The low levels of Li₂H₃⁸⁺ as a piece of the face-centred cubic lattice

Nuclei 1–5, of charges 1, 3, 1, 3, 1, are fixed at (0,0,1), (0,1,0), (1,1,1), (1,2,2) and (2,2,1), in units of 1.2/√2. An electron in ℝ³, at distances r₁, …, r₅ from them, has H = −½Δ − 1/r₁ − 3/r₂ − 1/r₃ − 3/r₄ − 1/r₅ in atomic units. Which levels lie below −4.5, and in what order?

Bounds are rounded outwards (lower ones down, upper ones up). Gaps come from the printed bounds.

The point group C₂ makes the sites within {1,5} and {2,4} equivalent. Its 2 symmetry sectors are named here by a function that belongs to each, about the centroid, (s) being the invariant one. The second level of (s) is called 2(s). One s orbital on each of the 5 sites spans 3×(s) and 2×(z), and the 15 p orbitals span 7×(s) and 8×(z).

The table gives the distances Rᵢⱼ and, from their unrounded values, the potential of the other charges Zⱼ and ⟨H⟩ (rounded up) in each nucleus's own 1s orbital.
site | to 1 | to 2 | to 3 | to 4 | to 5 | Σ Zⱼ/Rᵢⱼ | 1s energy
1 | 0 | 1.2 | 1.2 | 2.08 | 2.4 | 5.19 | −4.94
2 | 1.2 | 0 | 1.2 | 2.08 | 2.08 | 3.59 | −8.08
3 | 1.2 | 1.2 | 0 | 1.2 | 1.2 | 6.67 | −5.83

By Birman–Schwinger, the levels below −(3)²/2 are as many as the eigenvalues above 3 of Σ ZᵢPᵢₙ/n, where Zᵢ is site i's charge and Pᵢₙ projects on its shell n of Sturmians (hydrogen orbitals with exponent 3) in the inner product of −½Δ + 4.5. Past shell N, replacing 1/n by 0 can only lower that count, and by 1/(N+1) only raise it. The larger count is finite once 9/(N+1) < 3, from N = 3 on. Interval arithmetic gives these numbers of levels in each sector, and of states in all:
N | (s) | (z) | states | time
2 | ≥1 | ≥1 | ≥2 | 5 ms
3 | 1–5 | 1–4 | 2–9 | 10 ms
4 | 2–4 | 2 | 4–6 | 20 ms
6 | 3 | 2 | 5 | 50 ms
So exactly 5 states, not counting spin, lie below −4.5.

Moving the exponent from 3 until a count changes encloses each level E.
level | N=4 (90 ms) | N=6 (0.2 s) | N=10 (2.4 s) | functions | last gap/(−E)
1(s) | [−9.31, −7.34] | [−8.64, −7.96] | [−8.42, −8.22] | 965 | 2%
2(s) | [−6.23, −4.72] | [−5.92, −5.42] | [−5.78, −5.65] | 965 | 2%
3(s) | [−4.81, −3.78] | [−4.68, −4.53] | [−4.645, −4.620] | 965 | 0.5%
1(z) | [−9.20, −6.45] | [−8.44, −7.53] | [−8.16, −7.91] | 960 | 3%
2(z) | [−5.27, −4.53] | [−5.11, −4.96] | [−5.071, −5.049] | 960 | 0.4%
Of 6 pairs of levels in different sectors, these columns order 3, 5 and 6. N = 10 proves 1(s) < 1(z) < 2(s) < 2(z) < 3(s).

The first excitation, to 1(z), costs between 0.0600 and 0.510.

With all lengths times 0.5, N = 10 gives 1(s) in [−12.860, −12.819], 1(z) in [−10.403, −10.316], 2(s) in [−7.007, −6.987], 2(z) in [−7.0994, −7.0906] and 3(s) in [−5.5002, −5.4908]. So on the way 2(s) crosses 2(z).